Three qubits on a chain with XX coupling, and one mode with transverse coupling

With Pauli matrices X, Y, Z and an untruncated oscillator a, in units of a's quantum,
H = 0.5(Z₁ + Z₂ + Z₃) − 0.5(X₁X₂ + X₂X₃) + a†a + (0.25(X₁ + X₃) − 0.5X₂)(a + a†).
Bound the ground energy E from below, by sums of squares and by constraints on the ground state's moments.

Bounds are rounded outwards (lower ones down, upper ones up). Gaps and percentages come from the printed numbers.

H is real and commutes with Z₁Z₂Z₃(−1)^(a†a) and the relabelling (3 → 1, 1 → 3). A Ritz state with up to 8 quanta gives E ≤ −1.82302524, which is S ≈ 0.0760 below the uncoupled level at −1.747. Dropping the square A†A with A = 0.25(X₁ + X₃) − 0.5X₂ + a leaves −0.375 + 0.5(Z₁ + Z₂ + Z₃) − 0.25(X₁X₂ + X₂X₃) − 0.125X₁X₃, so E ≥ −1.9566, a gap of 1.8 S.

Any other squares A†A may be dropped too, if what remains acts on the qubits alone. Letting A combine a, a† and qubit operators of the same symmetry gives −1.823120, closing 99.9% of that gap. No single further pair of terms, a symmetrized Pauli operator times a lowering and a raising operator, gains much.

Pruned and rounded, such a certificate is H = R + Σ Qᵢⱼvᵢ†vⱼ, with Q positive semidefinite and given by its lower triangle:
v = (X₁ + X₃, i(Y₁ + Y₃), X₂, iY₂, i(Y₁Z₂ + Z₂Y₃), Z₁X₂Z₃, a, a†),
Q = [0.122; −0.085, 0.068; −0.212, 0.14, 0.38; 0.122, −0.097, −0.202, 0.141; −0.018, 0.015, 0.03, −0.021, 0.004; −0.038, 0.037, 0.056, −0.053, 0.008, 0.026; 0.185, −0.056, −0.397, 0.081, −0.012, 0.034, 0.949; 0.065, −0.056, −0.103, 0.081, −0.012, −0.034, 0, 0.051].
Expanding reproduces H's terms with oscillators, here up to adjoints and relabelling:
X₁a: 0.185 + 0.065 = 0.25
X₂a: −0.397 − 0.103 = −0.5
a†a: 0.949 + 0.051 = 1
iY₁a: 0.056 − 0.056 = 0
iY₂a: −0.081 + 0.081 = 0
iY₁Z₂a: 0.012 − 0.012 = 0
Z₁X₂Z₃a: 0.034 − 0.034 = 0
What remains is R = −0.986 + 0.33(Z₁ + Z₃) + 0.036Z₂ − 0.076(X₁X₂ + X₂X₃) + 0.134(Y₁Y₂ + Y₂Y₃) − 0.036(Z₁Z₂ + Z₂Z₃) − 0.244X₁X₃ − 0.144Y₁Y₃ − 0.112Z₁Z₃ − 0.074(X₁X₂Z₃ + Z₁X₂X₃) − 0.06Y₁Z₂Y₃ − 0.106Z₁Z₂Z₃, whose lowest eigenvalue gives E ≥ −1.84. This short version closes 87% of the first gap.

Allowing every A that is linear in the oscillator is the same as minimizing ⟨H⟩ over moments of degree 2 with all ⟨A†A⟩ ≥ 0, and gives −1.82302526. An eigenstate also has ⟨[H, O]⟩ = 0.
A ground state has ⟨O†[H, O]⟩ ≥ 0 as well, since O cannot lower its energy. One case limits the fourth moment:
O = a²: ⟨0.5(X₁a†²a + X₃a†²a) − X₂a†²a + 2a†²a²⟩ ≤ 0.

With O running over the products whose commutator fits the degree, and ⟨Oᵢ†[H, Oⱼ]⟩ a positive matrix, these constraints leave the bound at −1.82302526, a gap of 2.6e-7 S, both at degree 2 (67 moments, 0.1 s) and at degree 4 (161 moments, 2 s). The solver's residuals are bounded with the ground state's ‖aᵏψ‖ ≤ 1, which follows from taking those powers for O. Maximizing ⟨H⟩ under all the constraints gives E ≤ −1.8230247 with no trial state.

With ⟨H⟩ held below the Ritz bound, the squares and commutators of degree 4, with the limits on fourth moments, enclose these moments of the equal mixture of ground states:
moment | optimum with squares of degree 2 (uncertified) | proved
⟨Z₁⟩ | −0.900 | [−0.9005, −0.9004]
⟨Z₂⟩ | −0.794 | [−0.7939, −0.7938]
⟨X₁X₂⟩ | 0.381 | [0.3812, 0.3813]
⟨X₁a⟩ | −0.039 | [−0.0394, −0.0393]
⟨X₂a⟩ | 0.150 | [0.1500, 0.1501]
⟨a²⟩ | 0.095 | [0.0947, 0.0948]
⟨a†a⟩ | 0.045 | [0.0449, 0.0450]